A ladder of bounds on the lowest ¹Σ⁺, ³Σ⁺ and ³Π levels of CH₃⁷⁺ (line with spacings R, 2R and R, R = 1 bohr)

Two electrons move in the continuum around fixed nuclei: H(1), C, H(2) and H(3) lie on a line in that order, with spacings R, 2R and R, where R = 1. In atomic units Ĥ = h₁ + h₂ + 1/r₁₂, with h = −∇²/2 − 1/r_H(1) − 6/r_C − 1/r_H(2) − 1/r_H(3). Energies omit the nuclear repulsion, 1/1 + 6/1 + 6/2 + 1/3 + 6/3 + 1/4 ≈ 12.583. The point group is C∞v, of whose rotations about the z axis only multiples of 45° are used to sort the states. In each of the sectors ¹Σ⁺ (totally symmetric), ³Σ⁺ and ³Π (transforming like x), the levels are E₀ ≤ E₁ ≤ …, with each multiplet counted once. Enclose E₀.

Bounds are rounded outwards (lower ones and ρ down, upper ones up). Percentage gaps come from the printed numbers.

The simplest bound unites the centres. With the hydrogen-like g_A = −∇²/2 − 9/r_A, h = (1/9)g_H(1) + (2/3)g_C + (1/9)g_H(2) + (1/9)g_H(3), so dropping the repulsion and filling each g's shells gives at least −81 for singlets (1s²) and −50.625 for triplets (1s 2s). The states of h below −2.42 are counted by the eigenvalues above 1 of its Birman–Schwinger kernel. Expanding that in 1540 Sturmians, with a bound on the rest, shows that eigenvalue number 19 is at most 0.962, so there are only 18: 8×σ + 4×π + δ. Gaussian orbitals |i⟩ approximate those, and 7×σ + 3×π + δ more allow for correlation. Bounds on their residuals prove h ≥ Σ eᵢ|i⟩⟨i| − 2.42(1 − P), where P projects on all 33. These are the main ones used below, with their radius about the centre of charge, their mean inverse distance from each kind of centre (which shows where they sit) and their e:

orbital | √⟨r²⟩ | ⟨1/r_H(1)⟩ | ⟨1/r_C⟩ | ⟨1/r_H(2)⟩ | ⟨1/r_H(3)⟩ | e
1σ | 0.532 | 1.00 | 6.00 | 0.50 | 0.33 | −19.840
2σ | 1.23 | 1.67 | 1.51 | 0.41 | 0.29 | −6.729
3σ | 0.937 | 0.65 | 1.50 | 0.66 | 0.40 | −6.173
1π | 0.990 | 0.87 | 1.55 | 0.48 | 0.33 | −6.165
4σ | 1.8 | 0.43 | 0.64 | 1.41 | 0.88 | −4.317
5σ | 1.8 | 1.10 | 0.86 | 0.46 | 0.36 | −3.640
2π | 1.6 | 0.64 | 0.73 | 0.58 | 0.40 | −3.554
3π | 2.1 | 0.62 | 0.76 | 0.39 | 0.29 | −3.230
4π | 2.4 | 0.44 | 0.49 | 0.60 | 0.53 | −2.516

¹Σ⁺ has 15·16/2 (σ⊗σ) + 7·8/2 (π⊗π) + 2·3/2 (δ⊗δ) = 151 configurations. ³Σ⁺ has 15·14/2 (σ⊗σ) + 7·6/2 (π⊗π) + 2·1/2 (δ⊗δ) = 127 configurations. ³Π has 15·7 (σ⊗π) + 7·2 (π⊗δ) = 119 configurations. Without repulsion a configuration has its bare energy, the sum of its e. A state with an electron outside P is only known to lie above −19.840 − 2.42 = −22.260, a ceiling on every bound from these orbitals. Bazley's projection restores part of the repulsion: by Cauchy–Schwarz, 1/r₁₂ is at least the operator that is (Q r₁₂ Q)⁻¹ on a set Q of configurations and 0 elsewhere, so that replacement lowers every level.

Alone in Q, a configuration is lifted by 1/⟨r₁₂⟩, which is less than its true ⟨1/r₁₂⟩, while the others stay at their bare energies. The lowest few are:

sector | configuration | bare | ⟨r₁₂⟩ | bare + 1/⟨r₁₂⟩ | ⟨1/r₁₂⟩
¹Σ⁺ | (1σ)² | −19.840 − 19.840 = −39.680 | 0.3646 | −36.94 | 3.75
¹Σ⁺ | 1σ 2σ | −19.840 − 6.729 = −26.569 | 0.8711 | −25.42 | 1.53
¹Σ⁺ | 1σ 3σ | −19.840 − 6.173 = −26.013 | 0.9925 | −25.01 | 1.43
¹Σ⁺ | 1σ 4σ | −19.840 − 4.317 = −24.157 | 2.017 | −23.66 | 0.630
³Σ⁺ | 1σ 2σ | −19.840 − 6.729 = −26.569 | 0.9100 | −25.47 | 1.31
³Σ⁺ | 1σ 3σ | −19.840 − 6.173 = −26.013 | 1.014 | −25.03 | 1.18
³Σ⁺ | 1σ 4σ | −19.840 − 4.317 = −24.157 | 2.020 | −23.66 | 0.598
³Σ⁺ | 1σ 5σ | −19.840 − 3.640 = −23.480 | 1.540 | −22.83 | 0.826
³Π | 1σ 1π | −19.840 − 6.165 = −26.005 | 0.8681 | −24.85 | 1.39
³Π | 1σ 2π | −19.840 − 3.554 = −23.394 | 1.611 | −22.77 | 0.729
³Π | 1σ 3π | −19.840 − 3.230 = −23.070 | 1.838 | −22.53 | 0.715
³Π | 1σ 4π | −19.840 − 2.516 = −22.356 | 2.446 | −21.95 | 0.488

With Q made of all configurations of the lowest orbitals (43 s in all), each sector's first two levels are bounded as follows:

orbitals | size of Q in ¹Σ⁺ | E₀ ≥ | E₁ ≥ | size of Q in ³Σ⁺ | E₀ ≥ | E₁ ≥ | size of Q in ³Π | E₀ ≥ | E₁ ≥
1 | 1 | −36.937 | −26.569 | 0 | −26.569 | −26.013 | 0 | −26.005 | −23.394
2 | 3 | −36.912 | −26.013 | 1 | −26.013 | −25.471 | 0 | −26.005 | −23.394
3 | 6 | −36.854 | −25.407 | 3 | −25.468 | −25.018 | 0 | −26.005 | −23.394
5 | 7 | −36.849 | −25.405 | 3 | −25.468 | −25.018 | 3 | −24.846 | −23.394
7 | 16 | −36.841 | −25.385 | 10 | −25.453 | −24.994 | 5 | −24.845 | −23.394
12 | 25 | −36.827 | −25.346 | 16 | −25.424 | −24.990 | 14 | −24.841 | −23.070
18 | 47 | −36.813 | −25.344 | 34 | −25.422 | −24.970 | 36 | −24.798 | −22.763
25 | 84 | −36.722 | −25.276 | 66 | −25.375 | −24.931 | 65 | −24.742 | −22.755
33 | 151 | −36.330 | −25.191 | 127 | −25.332 | −24.895 | 119 | −24.694 | −22.728

For a normalized ψ of K symmetrized correlated Gaussians, λ = ⟨Ĥ⟩ is an upper bound and r = (Ĥ − λ)ψ is the residual. If λ < ρ ≤ E₁, then (Ĥ − E₀)(Ĥ − ρ) ≥ 0, which gives Temple's E₀ ≥ λ − ‖r‖²/(ρ − λ). Even with half its kinetic energy, h is certified to stay above −42. So with T the electrons' kinetic energy and any s > 0, Ĥ + c ≥ (T + s)/2 for c = 84 + s/2. Dividing the product by Ĥ + c discounts the residual's short wavelengths, and gives the weighted bound E₀ ≥ λ − μ(ρ + c)/(ρ − λ) for a certified μ ≥ 2⟨r|(T + s)⁻¹|r⟩. Both norms are rounded up far enough to cover the rounding of λ.

¹Σ⁺ has ρ = −25.191, s = 20 and c = 94:

K | λ | ‖r‖² | μ | Temple's bound | weighted bound | seconds
2 | −35.317 | 632 | 1.63 | −97.8 | −46.394 | 0.09
4 | −35.889 | 434 | 0.432 | −76.5 | −38.668 | 0.2
8 | −36.057 | 146 | 0.0437 | −49.5 | −36.334 | 0.3
16 | −36.0733 | 66.6 | 0.00413 | −42.20 | −36.0995 | 0.7
32 | −36.07529 | 29.8 | 0.000367 | −38.82 | −36.07762 | 1.8
64 | −36.075431 | 11.1 | 2.00×10⁻⁵ | −37.10 | −36.075558 | 4.8
128 | −36.0754376 | 5.83 | 2.75×10⁻⁶ | −36.612 | −36.0754550 | 17

In the last row ρ − λ = 10.8844376, so the weighted bound subtracts 2.75×10⁻⁶·68.809/10.8844376 ≤ 0.0000174.

³Σ⁺ has ρ = −24.895, s = 20 and c = 94:

K | λ | ‖r‖² | μ | Temple's bound | weighted bound | seconds
4 | −25.017 | 187 | 0.183 | −1557.9 | −128.675 | 0.2
8 | −25.210 | 182 | 0.147 | −603.0 | −57.459 | 0.5
16 | −25.295 | 114 | 0.0411 | −310.3 | −32.396 | 0.9
32 | −25.313 | 54.1 | 0.00517 | −154.8 | −26.168 | 1.8
64 | −25.3163 | 15.8 | 0.000535 | −62.9 | −25.4041 | 5.3
128 | −25.31656 | 7.32 | 5.32×10⁻⁵ | −42.7 | −25.32529 | 15
256 | −25.31658 | 5.63 | 1.06×10⁻⁵ | −38.7 | −25.31832 | 54

In the last row ρ − λ = 0.42158, so the weighted bound subtracts 1.06×10⁻⁵·69.105/0.42158 ≤ 0.00174.

³Π has ρ = −22.728, s = 20 and c = 94 (its Gaussians also reach ³Φ, which Bazley's bound puts above −22.260):

K | λ | ‖r‖² | μ | Temple's bound | weighted bound | seconds
2 | −23.918 | 364 | 1.25 | −329.9 | −98.784 | 0.09
4 | −24.483 | 264 | 0.347 | −175.0 | −38.575 | 0.2
8 | −24.646 | 144 | 0.0562 | −99.8 | −26.735 | 0.6
16 | −24.670 | 48.1 | 0.00837 | −49.5 | −24.978 | 1.3
32 | −24.6755 | 25.3 | 0.00106 | −37.7 | −24.7143 | 3.6
64 | −24.67594 | 12.3 | 0.000183 | −31.00 | −24.68264 | 9.8
128 | −24.67600 | 6.03 | 4.16×10⁻⁵ | −27.78 | −24.67753 | 28

In the last row ρ − λ = 1.94800, so the weighted bound subtracts 4.16×10⁻⁵·71.272/1.94800 ≤ 0.00153.

Here are the lower bounds together. In brackets is each one's gap to the best upper bound, relative to the ionization energy (the ion's ground energy, from a separate trial function, less this level's upper bound: −19.834 + 36.075 = 16.241 for ¹Σ⁺, −19.834 + 25.316 = 5.482 for ³Σ⁺, −19.834 + 24.676 = 4.842 for ³Π).

method | ¹Σ⁺ | ³Σ⁺ | ³Π
united centres | −81 (277%) | −50.625 (462%) | −50.625 (536%)
bare | −39.680 (22%) | −26.569 (23%) | −26.005 (27%)
Bazley, one configuration | −36.937 (5.3%) | −26.013 (13%) | −24.854 (3.7%)
Bazley, 33 orbitals | −36.330 (1.6%) | −25.332 (0.28%) | −24.694 (0.37%)
Temple | −36.612 (3.3%) | −38.7 (244%) | −27.78 (64%)
weighted | −36.0754550 (0.00011%) | −25.31832 (0.032%) | −24.67753 (0.032%)
E₀ ∈ | [−36.0754550, −36.0754376] | [−25.31832, −25.31658] | [−24.67753, −24.67600]

³Σ⁺ − ¹Σ⁺ is in [10.7571176, 10.7588750], and the first row whose bound on ³Σ⁺ proves that order is "bare". ³Π − ¹Σ⁺ is in [11.3979076, 11.3994550], and the first row whose bound on ³Π proves that order is "bare". Adding at least 12.583 for the centres puts ¹Σ⁺ above −23.493, at least 8.854 above separated ground-state C⁴⁺ + H⁺ + H⁺ + H⁺ (at most −(6 − 5/16)² ≤ −32.347, by a screened 1s² trial function). Adding at least 12.583 for the centres puts ³Σ⁺ above −12.736, at least 5.764 above separated ground-state C⁵⁺ + H + H⁺ + H⁺ (−18 − 1/2 = −18.5). The lowest triplet is ³Σ⁺, as the same methods give ³Π ≥ −24.67753, ³Δ ≥ −22.461 and at least −22.260 in every other sector. The last trial functions have these means, which are not bounds (Σ runs over the electrons, and equivalent centres are averaged):

state | kinetic energy | r₁₂ | 1/r₁₂ | Σ1/r_H(1) | Σ1/r_C | Σ1/r_H(2) | Σ1/r_H(3)
¹Σ⁺ | 32.399 | 0.395 | 3.438 | 2.007 | 11.373 | 0.999 | 0.666
³Σ⁺ | 21.812 | 1.00 | 1.182 | 2.708 | 7.351 | 0.884 | 0.610
³Π | 21.562 | 0.968 | 1.252 | 1.842 | 7.336 | 0.973 | 0.658